Temple's bound or Lehmann's? Two empty orbitals and three lone pairs of formic anhydride with its C4–O5 bond stretched to 2.95 Å

Formic anhydride (C₂H₂O₃, SMILES O=COC=O, with its heavy atoms numbered from the left), with its C4–O5 bond stretched from 1.18 to 2.95 Å. It lies in the xy plane. We keep 6 electrons in 5 localized RHF/6-31G orbitals, and freeze the other 32. Filled in the mean field: 1 = s(O5), 2 = sp(C4), 3 = pz(O5). Empty: 4 = pz(C4), 5 = p(O5).
H = Σ h_pq E_pq + ½ Σ (pq|rs) (E_pq E_rs − δ_qr E_ps), where E_pq = a†_p↑ a_q↑ + a†_p↓ a_q↓. It is defined by these rounded integrals, in millihartree, with h_pq = h_qp and (pq|rs) = (qp|rs) = (rs|pq). Any others are small, and are set to zero.
h11 = −3816, h22 = −2013, h33 = −3141, h44 = −1561, h55 = −3144, h12 = −19, h15 = −60, h25 = −135, h34 = 21
(11|11) = 795, (11|22) = 217, (11|33) = 769, (11|44) = 173, (11|55) = 764, (22|22) = 659, (22|33) = 214, (22|44) = 530, (22|55) = 234, (33|33) = 800, (33|44) = 171, (33|55) = 716, (44|44) = 582, (44|55) = 184, (55|55) = 790
(12|12) = 2, (13|13) = 157, (15|15) = 155, (24|24) = 72, (25|25) = 14, (35|35) = 40, (45|45) = 1
(11|12) = −1, (11|15) = −2, (11|25) = 54, (11|34) = −9, (22|12) = −1, (22|15) = 30, (22|25) = −56, (22|34) = 3, (33|15) = 2, (33|25) = 50, (33|34) = −10, (44|12) = −2, (44|15) = 20, (44|25) = −47, (44|34) = 4, (55|12) = 1, (55|15) = 5, (55|25) = 55, (55|34) = −8
(12|15) = 15, (12|25) = 1, (13|14) = −3, (13|24) = 3, (13|35) = 2, (14|24) = −1, (15|34) = 1, (23|24) = 1, (23|35) = 4, (24|35) = 1, (24|45) = −9, (25|34) = −1, (35|45) = −1

The aim is a narrow proved window on the lowest singlet level of one symmetry. The exact low levels and their states were computed first, by diagonalization. No proof relies on them, but they were used to pose the problem, and help to choose the symmetry, where to start, which bounds to try or keep and when to stop. A ket such as |2udud⟩ is the normalized, spin-adapted configuration with those occupations n1, n2, …, where u and d are single electrons that raise and lower the running spin by ½ (Condon–Shortley phases, creators in orbital order). Numbers are shown rounded, so 0.00 need not be exactly zero, and bounds are rounded outwards. Any number whose inputs aren't all shown comes from unrounded values, and a list of the lowest or largest may stop within a tie.

Setting up
Every term of H conserves the parity of n3 + n4. E₁ ≤ E₂ ≤ … are the levels of H on the 28 singlet configurations of 6 electrons with n3 + n4 even.
Measure energies from ⟨2udud|H|2udud⟩ = −11177. The mean field of |2udud⟩, F_pq = h_pq + Σ_r n_r [(pq|rr) − ½(pr|rq)], has F11 = −1255, F22 = −316.5, F33 = −279, F44 = −75.5, F55 = −269.5, F12 = −21, F15 = −9 and F25 = −37, with the rest at most 2 in size.
The lowest diagonal energies:
  |22200⟩ at −27, |22002⟩ at −7, |2udud⟩ at 0, |2uudd⟩ at 124, |2u20d⟩ at 336, |22ud0⟩ at 449

A trial state for E₁
Let ψ be the normalized lowest state in a trial space of selected configurations, with the mean μ (an upper bound), the residual r = (H − μ)ψ and the variance σ² = |r|². Select |2udud⟩. Then μ = 0.0 and σ² = 14900. Adding a configuration f, with residual r and Δ = H_ff − μ, should lower μ by the second-order gain √(Δ²/4 + r²) − Δ/2 ≈ r²/Δ. Each addition cancels its share of σ², but brings new residuals.
Candidates to add:
  |22ud0⟩ (p(O5) → sp(C4)): r = 79.2, Δ = 449, gain 14, share 42%
  |22002⟩: r = −1, Δ = −7, gain 7.1, share 0.007%
  |2uudd⟩: r = 85, Δ = 124, gain 43, share 48%
  |20ud2⟩: r = −27, Δ = 543, gain 1.3, share 5%
Add |22ud0⟩ and |2uudd⟩, the best two of these for μ. Then μ = −70.79 and σ² = 2360. If the first level is E and the second is at least β > μ, then ⟨(H − E)(H − β)⟩ ≥ 0 gives Temple's bound E ≥ μ − σ²/(β − μ), whose last term is the loss.

How many states to follow
The eigenvalues θ₁ ≤ θ₂ ≤ … of H in a trial space of selected configurations (Ritz values) bound the levels from above. Their unit vectors φ_k, with the largest coefficient positive, have residuals r_k = (H − θ_k)φ_k outside that space. Select |22200⟩, |22002⟩, |2udud⟩, |2uudd⟩, |2u20d⟩, |22ud0⟩, |02202⟩ and |20022⟩. Their matrix's lower triangle:
  |22200⟩: −27
  |22002⟩: 40, −7
  |2udud⟩: 0, −1, 0
  |2uudd⟩: −3.5, −1.7, 84.9, 124
  |2u20d⟩: −2.8, −5.7, 8.5, −9.8, 336
  |22ud0⟩: 1.4, −1.4, 79.2, −105.3, −2, 449
  |02202⟩: 155, 157, 0, 0, −21, 0, 1378
  |20022⟩: 0, 72, 0, −3.5, 0, 0, 0, 474
The lowest Ritz values are −71.3, −62.3, −16.8, 157.7, 336.0 and 483.8, and |r₁|² = 2210. As no β can pass θ₂, Temple's bound for φ₁ must lose at least 2210/9.0 = 240. Lehmann's bound is Temple's for m states at once. If level m + 1 is at least β > θ_m, then levels 1 to m are at least the eigenvalues, in order, of the matrix L_kl = θ_k δ_kl − r_k·r_l/√((β − θ_k)(β − θ_l)).
Up to E₅, the exact levels have gaps of over 25 above E₂, E₃ and E₄. A proof was sought for each. To show Lehmann's bound, the gap above E₄ was picked, by comparing the results for two or more states. So follow four states.

A lower bound on E₅
A short sum of squares was tried first, without success. Gershgorin's theorem, with positive weights w, comes from a square (w_g c_f ± w_f c_g)² in the amplitudes of each two coupled configurations. Outside a chosen model space, it puts H above the diagonal matrix G_f = H_ff − R_f/w_f, with R_f = Σ |H_fg| w_g over the others outside. If the model space has m configurations, then by min-max level m + 1 is at least the lowest row G_f.
Take |2udud⟩, |22200⟩, |22002⟩ and |2uudd⟩ as the model space. Equal weights give:
  |2u20d⟩: 336 − (154.15 to |20202⟩ + 27 to |ud202⟩ + 21.2 to |02202⟩ + 40.14 to 6 others) = 93.5
  |22ud0⟩: 449 − (155 to |02ud2⟩ + 23.3 to |u2udd⟩ + 21 to |22020⟩ + 42.3 to 9 others) = 207
  |20022⟩: 474 − (157 to |00222⟩ + 102 to |2u02d⟩ + 40 to |20220⟩ + 65 to 8 others) = 110
The other 21 rows are at least 151. So E₅ ≥ 93. No weights can lift every row above a configuration's second-order energy, the lowest root of t = H_ff − Σ H_fg²/(H_gg − t), since each neighbour g needs w_g ≥ |H_fg| w_f/(H_gg − t). The lowest root, for |2u20d⟩, is t = 336 − 154²/(1652 − t) − 13²/(456 − t) − 27²/(1007 − t) − … = 315. The true limit for weights is 313 (computed), the lowest level outside the model space if every coupling is made negative. To reach a target t, start at w = 1 and keep raising each weight to the first whole number above R_f/(H_ff − t).
Take the target t = 310, which bisection finds to be the highest multiple of 10 that weights of up to 99 reach. Six rows fall short, the worst needing 243/26 = 9.3 for |2u20d⟩, 301/146 = 2.1 for |20220⟩ and 364/164 = 2.2 for |20022⟩. The weights settle at 33 for |2u20d⟩; 8 for |20220⟩; 7 for |20022⟩; 4 for |20202⟩; 3 for |22ud0⟩ and |2u02d⟩; 2 for |20ud2⟩, |udud2⟩, |u220d⟩, |ud202⟩ and |00222⟩; 1 elsewhere. For example:
  |2u20d⟩: 336 − (154·4 to |20202⟩ + 13·8 to |20220⟩ + 131 to 7 others)/33 = 310
  |20220⟩: 456 − (12.7·33 to |2u20d⟩ + 155·2 to |00222⟩ + 392 to 9 others)/8 = 316
So E₅ ≥ 310.

Trial states for E₁
Select |22200⟩, |22002⟩, |2udud⟩, |2uudd⟩, |2u20d⟩, |22ud0⟩, |02202⟩ and |20022⟩, and follow four states. Then θ = (−71.3, −62.3, −16.8, 157.7) and |r|² = (2210, 4050, 3050, 871). Here φ₁ = 0.84|2udud⟩ − 0.49|2uudd⟩ − 0.23|22ud0⟩ − 0.09|22200⟩ + …; φ₂ = 0.77|22200⟩ − 0.62|22002⟩ + 0.09|2udud⟩ + 0.08|20022⟩ + …; φ₃ = 0.76|22002⟩ + 0.62|22200⟩ − 0.15|02202⟩ − 0.11|20022⟩ + …; φ₄ = 0.83|2uudd⟩ + 0.53|2udud⟩ + 0.16|22ud0⟩ + 0.02|2u20d⟩ + …. With β = 310, L11 = −71.29 − 2210/381 = −77.09, L22 = −62.28 − 4046/372.3 = −73.15, L33 = −16.79 − 3050/327 = −26.1, L44 = 157.704 − 871/152 = 152.0, L14 = 426/√(381·152) = 1.8, L23 = −1730/√(372.3·327) = −4.96 and L34 = 263/√(327·152) = 1.2. The other entries are no larger than the last three. Its eigenvalues give E₁ ≥ −77.2, E₂ ≥ −73.6, E₃ ≥ −25.6 and E₄ ≥ 152.0.

Result
Here φ₁ = 0.84|2udud⟩ − 0.49|2uudd⟩ − 0.23|22ud0⟩ − 0.09|22200⟩ + …; φ₂ = 0.77|22200⟩ − 0.62|22002⟩ + 0.09|2udud⟩ + 0.08|20022⟩ + …; φ₃ = 0.76|22002⟩ + 0.62|22200⟩ − 0.15|02202⟩ − 0.11|20022⟩ + …; φ₄ = 0.83|2uudd⟩ + 0.53|2udud⟩ + 0.16|22ud0⟩ + 0.02|2u20d⟩ + ….
So E₁ lies in [−77.2, −71.2], a window of 6. Also E₂ lies in [−73.6, −62.2], E₃ lies in [−25.6, −16.7] and E₄ lies in [152, 157.8]. Diagonalization gives E₁ = −73.9, E₂ = −69.8, E₃ = −21.5, E₄ = 156.8 and E₅ = 315 (computed). Even with the exact E₂ as β, Temple's bound for φ₁ would lose 2210/1.5 = 1500.

A second case: 5 electrons in a doublet, with the same Hamiltonian

The aim is a narrow proved window on the lowest doublet level of one symmetry. Again the exact levels and states were used to pose the problem, and help to choose the symmetry, where to start, which bounds to try or keep and when to stop.

Setting up
Every term of H conserves the parity of n3 + n4. E₁ ≤ E₂ ≤ … are the levels of H on the 36 doublet configurations of 5 electrons with n3 + n4 odd.
Measure energies from ⟨2ud0u|H|2ud0u⟩ = −10812. The mean field of |2ud0u⟩ has F11 = −1428, F22 = −810.5, F33 = −450, F44 = −366.5, F55 = −453, F12 = −19.5 and F15 = −29, with the rest at most 5.5 in size.
The lowest diagonal energies:
  |2ud0u⟩ at 0
  ⟨2uu0d|H|2uu0d⟩ = (25|25) + (35|35) = 14 + 40 = 54
  ⟨22u00|H|22u00⟩ = F22 − F55 + ½(22|22) + ½(55|55) − (22|55) + ½(25|25) = −810.5 + 453 + ½·659 + ½·790 − 234 + ½·14 = 140 (p(O5) → sp(C4))
  |2u0ud⟩ at 291.5, |200u2⟩ at 375, |202u0⟩ at 382

A trial state for E₁
Select |2ud0u⟩. Then μ = 0.0 and σ² = 5600.
Candidates to add:
  |22u00⟩: r = 39.6, Δ = 140, gain 10, share 28%
  |2uu0d⟩: r = −22.52, Δ = 54, gain 8.2, share 9%
  |20u02⟩ (sp(C4) → p(O5)): r = −47.4, Δ = 855, gain 2.6, share 40%
  |uud02⟩ (s(O5) → p(O5)): r = 23.4, Δ = 839.5, gain 0.65, share 10%
Add |22u00⟩ and |2uu0d⟩, the best two of these for μ. Then μ = −29.88 and σ² = 8480. Choosing by share gives μ = −13.2, σ² = 3720.

How many states to follow
Select |2ud0u⟩, |2uu0d⟩, |22u00⟩, |2u0ud⟩, |02u02⟩, |20u20⟩ and |20u02⟩. Their matrix's lower triangle:
  |2ud0u⟩: 0
  |2uu0d⟩: −22.52, 54
  |22u00⟩: 39.6, 58.8, 140
  |2u0ud⟩: 0.87, −0.50, 1.2, 291.5
  |02u02⟩: 10.6, 18.4, 155, 0, 1534
  |20u20⟩: 6.4, 11, 72, 0, 0, 709
  |20u02⟩: −47.4, −72.3, 14, 1.2, 2, 1, 855
The lowest Ritz values are −37.9, 47.9, 148.3, 291.5 and 718.1, and |r₁|² = 1090. As no β can pass θ₂, Temple's bound for φ₁ must lose at least 1090/86 = 12.
Up to E₅, the exact levels have gaps of over 25 above E₁, E₂, E₃ and E₄. A proof was sought for each. To show Lehmann's bound, the gap above E₃ was picked, by comparing the results for two or more states. So follow three states.

A lower bound on E₄
A short sum of squares and the bootstrap with a penalty were tried first, without success.
Take |2ud0u⟩, |2uu0d⟩ and |22u00⟩ as the model space. Equal weights give:
  |2u0ud⟩: 291.5 − (177.6 to |220u0⟩ + 157 to |0u2ud⟩ + 31 to |200u2⟩ + 76 to 12 others) = −150
  |200u2⟩: 375 − (157 to |002u2⟩ + 40 to |202u0⟩ + 30.6 to |2u0ud⟩ + 99.8 to 14 others) = 48
  |202u0⟩: 382 − (155 to |002u2⟩ + 49 to |u02ud⟩ + 40 to |200u2⟩ + 102 to 11 others) = 36
The other 30 rows are at least 66. So E₄ ≥ −150. The lowest root, for |2u0ud⟩, is t = 291.5 − 178²/(1245 − t) − 157²/(1657.5 − t) − 31²/(375 − t) − … = 235. The true limit for weights is 219 (computed).
Take the target t = 210, which bisection finds to be the highest multiple of 10 that weights of up to 40 reach. Four rows fall short, the worst needing 441/81.5 = 5.4 for |2u0ud⟩, 327/165 = 2.0 for |200u2⟩ and 346/172 = 2.0 for |202u0⟩. The weights settle at 23 for |2u0ud⟩; 10 for |200u2⟩; 6 for |202u0⟩ and |2u0du⟩; 5 for |220u0⟩; 3 for |0u2ud⟩; 2 for |ud0u2⟩ and |002u2⟩; 1 elsewhere. For example:
  |2u0ud⟩: 291.5 − (178·5 to |220u0⟩ + 157·3 to |0u2ud⟩ + 471 to 13 others)/23 = 212
  |200u2⟩: 375 − (30.6·23 to |2u0ud⟩ + 157·2 to |002u2⟩ + 575 to 15 others)/10 = 216
So E₄ ≥ 210.

Trial states for E₁
Select |2ud0u⟩, |2uu0d⟩, |22u00⟩, |2u0ud⟩, |02u02⟩, |20u20⟩ and |20u02⟩, and follow three states. Then θ = (−37.9, 47.9, 148.3) and |r|² = (1090, 1270, 1150). Here φ₁ = 0.78|2ud0u⟩ + 0.49|2uu0d⟩ − 0.37|22u00⟩ + 0.09|20u02⟩ + …; φ₂ = 0.74|2uu0d⟩ − 0.61|2ud0u⟩ − 0.28|22u00⟩ + 0.04|20u02⟩ + …; φ₃ = 0.87|22u00⟩ + 0.44|2uu0d⟩ + 0.14|2ud0u⟩ − 0.12|20u20⟩ + …. With β = 210, L11 = −37.9 − 1090/248 = −42.3, L22 = 47.86 − 1270/162 = 40.02, L33 = 148.3 − 1153/61.7 = 129.6, L12 = −26.6/√(248·162) = −0.13, L13 = −252/√(248·61.7) = −2.0 and L23 = −122/√(162·61.7) = −1.2. Its eigenvalues give E₁ ≥ −42.4, E₂ ≥ 40.0 and E₃ ≥ 129.6. From here, aim for a window of at most 1 on E₁.
Large residuals:
  |u2u0d⟩: H_ff = 847.5, r₁ = 9.3, r₂ = 0.74·20 − 0.28·1.2 − 0.024·4.9 + 0.036·1.2 = 14, r₃ = 11
  |u2d0u⟩: H_ff = 966.5, r₁ = 0.78·20 − 0.37·3.5 − 0.026·5.7 + 0.087·0.71 = 14, r₂ = −13, r₃ = 6.5
  |uud02⟩: H_ff = 839.5, r₁ = 11, r₂ = −0.61·23.4 − 0.74·15.5 + 0.0049·0.50 = −26, r₃ = −3.6
  |udu02⟩: H_ff = 686.5, r₁ = −0.49·25 − 0.78·12.5 − 0.087·25 − 0.026·25 + … = −25, r₂ = −13, r₃ = −11
  |00u22⟩: H_ff = 2101, r₁ = 5.3, r₂ = 5.4, r₃ = −0.12·155 − 0.10·72 = −26
This step's goal is to bring the window on E₁ below 0.92. Steps of fewer configurations were tried first, but the best of each size falls short of that. Add |u2d0u⟩, |uud02⟩ and |udu02⟩, the best three of these for the window on E₁. Then θ = (−39.229, 46.684, 148.064) and |r|² = (90.3, 319, 940). With β = 210, L11 = −39.229 − 90.3/249.2 = −39.5914, L22 = 46.684 − 319/163 = 44.73, L33 = 148.0641 − 940/61.94 = 132.89, L12 = −124/√(249.2·163) = −0.615, L13 = 128/√(249.2·61.94) = 1.03 and L23 = 43.7/√(163·61.94) = 0.435. Its eigenvalues give E₁ ≥ −39.603, E₂ ≥ 44.73 and E₃ ≥ 132.8. Choosing by |r₂| gives θ = (−38.315, 46.451, 148.131), |r|² = (722, 120, 961), E₁ ≥ −41.241. Choosing by |r₃| gives θ = (−38.846, 47.374, 147.617), |r|² = (409, 838, 219), E₁ ≥ −40.574.

Result
The states that were shown but not kept give E₂ ≤ 46.451 and E₃ ≤ 147.617. Here φ₁ = 0.78|2ud0u⟩ + 0.49|2uu0d⟩ − 0.37|22u00⟩ + 0.09|20u02⟩ + …; φ₂ = 0.74|2uu0d⟩ − 0.60|2ud0u⟩ − 0.28|22u00⟩ + 0.04|20u02⟩ + …; φ₃ = 0.87|22u00⟩ + 0.44|2uu0d⟩ + 0.14|2ud0u⟩ − 0.12|20u20⟩ + ….
So E₁ lies in [−39.603, −39.229], a window of 0.374. Also E₂ lies in [44.73, 46.451] and E₃ lies in [132.8, 147.617]. Diagonalization gives E₁ = −39.308, E₂ = 46.31, E₃ = 147.4 and E₄ = 234 (computed). Even with the exact E₂ as β, Temple's bound for φ₁ would lose 90.3/85.5 = 1.1.